Bazley's projection for a perturbed oscillator in four dimensions

(a) A particle in four dimensions has H = −∇² + V with V = V₀ + P, V₀ = 4r² and P = 4/(r⁴ + 1) (ħ²/2m = 1). E₀ is its lowest energy. Bound E₀ from below using only matrix elements of 1/P.
(b) As in (a), with P = 4/(r⁴ + 2).

Bounds are rounded outwards (lower ones down, upper ones up). Gaps and percentages come from the rounded numbers as printed.

(a) The ground state has no node, so work among radial states. Here ∇²ψ = ψ″ + 3ψ′/r, with weight r³.

With V₀ alone the levels are eₙ = 2(4n + 4), so E₀ ≥ 8. As P > 0, Cauchy–Schwarz gives P ≥ Σ|φᵢ⟩(M⁻¹)ᵢⱼ⟨φⱼ| over the first few eigenfunctions, with Mᵢⱼ = (φᵢ, φⱼ/P). This leaves all other levels unmoved. Here 1/P = r⁴/4 + 1/4. In units of ‖φ₀‖², integrals are averages over e^(−2r²), with ⟨rⁿ⁺²⟩/⟨rⁿ⟩ = (n + 4)/4.

Start with φ₀ = e^(−r²):
  M₀₀ = ⟨1/4 + r⁴/4⟩ = 1/4 + 3/8 = 5/8
The lowest level moves to 8 + 8/5 = 48/5, which is under e₁ = 16 and so bounds E₀.

Add φ₁ = (1 − r²)e^(−r²), of energy 16 and squared norm 1/2:
  M₀₁ = ⟨1/4 − r²/4 + r⁴/4 − r⁶/4⟩ = 1/4 − 1/4 + 3/8 − 3/4 = −3/8
  M₁₁ = ⟨1/4 − r²/2 + r⁴/2 − r⁶/2 + r⁸/4⟩ = 1/4 − 1/2 + 3/4 − 3/2 + 15/8 = 7/8
On this span the operator is diag(e) + M⁻¹diag(‖φ‖²) = [[132/13, 6/13], [12/13, 218/13]]. Its characteristic equation 13E² − 350E + 2208 = 0 has no root below 10.09, which is under e₂ = 24 and so bounds E₀.

Add φ₂ = (1 − 2r² + 2r⁴/3)e^(−r²), of energy 24 and squared norm 1/3:
  M₀₂ = ⟨1/4 − r²/2 + 5r⁴/12 − r⁶/2 + r⁸/6⟩ = 1/4 − 1/2 + 5/8 − 3/2 + 5/4 = 1/8
  M₁₂ = ⟨1/4 − 3r²/4 + 11r⁴/12 − 11r⁶/12 + 2r⁸/3 − r¹⁰/6⟩ = 1/4 − 3/4 + 11/8 − 11/4 + 5 − 15/4 = −5/8
  M₂₂ = ⟨1/4 − r² + 19r⁴/12 − 5r⁶/3 + 13r⁸/9 − 2r¹⁰/3 + r¹²/9⟩ = 1/4 − 1 + 19/8 − 5 + 65/6 − 15 + 35/4 = 29/24
On this span the operator is diag(e) + M⁻¹diag(‖φ‖²) = [[72/7, 9/14, 1/7], [9/7, 967/56, 11/28], [3/7, 33/56, 685/28]]. Its characteristic equation 56E³ − 2913E² + 47632E − 242016 = 0 has no root below 10.1668, which is under e₃ = 32 and so bounds E₀.

Upper bound. Take ψ = (1 + r⁴)φ with φ = e^(−7r²/4), where the prefactor cancels the denominator of P. Averaging over the normalized φ², ⟨rⁿ⁺²⟩/⟨rⁿ⟩ = (n + 4)/7, so ⟨r²⟩ = 4/7, ⟨r⁴⟩ = 24/49, ⟨r⁶⟩ = 192/343, ⟨r⁸⟩ = 1920/2401 and ⟨r¹⁰⟩ = 23040/16807. Then
  norm = ⟨r⁸ + 2r⁴ + 1⟩ = 1920/2401 + 48/49 + 1 = 6673/2401
  kinetic = ⟨49r¹⁰/4 − 28r⁸ + 81r⁶/2 − 28r⁴ + 49r²/4⟩ = 5760/343 − 7680/343 + 7776/343 − 96/7 + 7 = 3553/343
  potential = ⟨4r¹⁰ + 8r⁶ + 4r⁴ + 4r² + 4⟩ = 92160/16807 + 1536/343 + 96/49 + 16/7 + 4 = 305996/16807
and E₀ ≤ (3553/343 + 305996/16807)/(6673/2401) < 10.2780.

So 10.1668 ≤ E₀ ≤ 10.2780, a gap of 5.1% of the shift that P causes (2.18). Numerically (uncertified) E₀ ≈ 10.17682. On the same scale the lower bounds 8.0000, 9.6000, 10.0900 and 10.1668 miss it by 100%, 26%, 4.0% and 0.46%, and the upper by 4.6%.

(b) With V₀ alone the levels are eₙ = 2(4n + 4), so E₀ ≥ 8. Here 1/P = r⁴/4 + 1/2.

Start with φ₀ = e^(−r²):
  M₀₀ = ⟨1/2 + r⁴/4⟩ = 1/2 + 3/8 = 7/8
The lowest level moves to 8 + 8/7 = 64/7, which is under e₁ = 16 and so bounds E₀.

Add φ₁ = (1 − r²)e^(−r²), of energy 16 and squared norm 1/2:
  M₀₁ = ⟨1/2 − r²/2 + r⁴/4 − r⁶/4⟩ = 1/2 − 1/2 + 3/8 − 3/4 = −3/8
  M₁₁ = ⟨1/2 − r² + 3r⁴/4 − r⁶/2 + r⁸/4⟩ = 1/2 − 1 + 9/8 − 3/2 + 15/8 = 1
On this span the operator is diag(e) + M⁻¹diag(‖φ‖²) = [[440/47, 12/47], [24/47, 780/47]]. Its characteristic equation 47E² − 1220E + 7296 = 0 has no root below 9.343, which is under e₂ = 24 and so bounds E₀.

Add φ₂ = (1 − 2r² + 2r⁴/3)e^(−r²), of energy 24 and squared norm 1/3:
  M₀₂ = ⟨1/2 − r² + 7r⁴/12 − r⁶/2 + r⁸/6⟩ = 1/2 − 1 + 7/8 − 3/2 + 5/4 = 1/8
  M₁₂ = ⟨1/2 − 3r²/2 + 19r⁴/12 − 13r⁶/12 + 2r⁸/3 − r¹⁰/6⟩ = 1/2 − 3/2 + 19/8 − 13/4 + 5 − 15/4 = −5/8
  M₂₂ = ⟨1/2 − 2r² + 35r⁴/12 − 7r⁶/3 + 14r⁸/9 − 2r¹⁰/3 + r¹²/9⟩ = 1/2 − 2 + 35/8 − 7 + 35/3 − 15 + 35/4 = 31/24
On this span the operator is diag(e) + M⁻¹diag(‖φ‖²) = [[4684/499, 156/499, 28/499], [312/499, 8412/499, 128/499], [84/499, 192/499, 12164/499]]. Its characteristic equation 499E³ − 25260E² + 398048E − 1921920 = 0 has no root below 9.3602, which is under e₃ = 32 and so bounds E₀.

Upper bound. Take ψ = (2 + 2r² + r⁴ + r⁶)φ with φ = e^(−2r²), where the prefactor cancels the denominator of P. Averaging over the normalized φ², ⟨rⁿ⁺²⟩/⟨rⁿ⟩ = (n + 4)/8, so ⟨r²⟩ = 1/2, ⟨r⁴⟩ = 3/8, ⟨r⁶⟩ = 3/8, ⟨r⁸⟩ = 15/32, ⟨r¹⁰⟩ = 45/64, ⟨r¹²⟩ = 315/256 and ⟨r¹⁴⟩ = 315/128. Then
  norm = ⟨r¹² + 2r¹⁰ + 5r⁸ + 8r⁶ + 8r⁴ + 8r² + 4⟩ = 315/256 + 45/32 + 75/32 + 3 + 3 + 4 + 4 = 4859/256
  kinetic = ⟨16r¹⁴ − 16r¹² + 36r¹⁰ + 16r⁸ + 32r⁴ + 16r²⟩ = 315/8 − 315/16 + 405/16 + 15/2 + 12 + 8 = 145/2
  potential = ⟨4r¹⁴ + 8r¹² + 20r¹⁰ + 36r⁸ + 40r⁶ + 44r⁴ + 32r² + 8⟩ = 315/32 + 315/32 + 225/16 + 135/8 + 15 + 33/2 + 16 + 8 = 849/8
and E₀ ≤ (145/2 + 849/8)/(4859/256) = 45728/4859 < 9.4110.

So 9.3602 ≤ E₀ ≤ 9.4110, a gap of 3.7% of the shift that P causes (1.36). Numerically (uncertified) E₀ ≈ 9.36207. On the same scale the lower bounds 8.0000, 9.1428, 9.3430 and 9.3602 miss it by 100%, 16%, 1.4% and 0.14%, and the upper by 3.6%.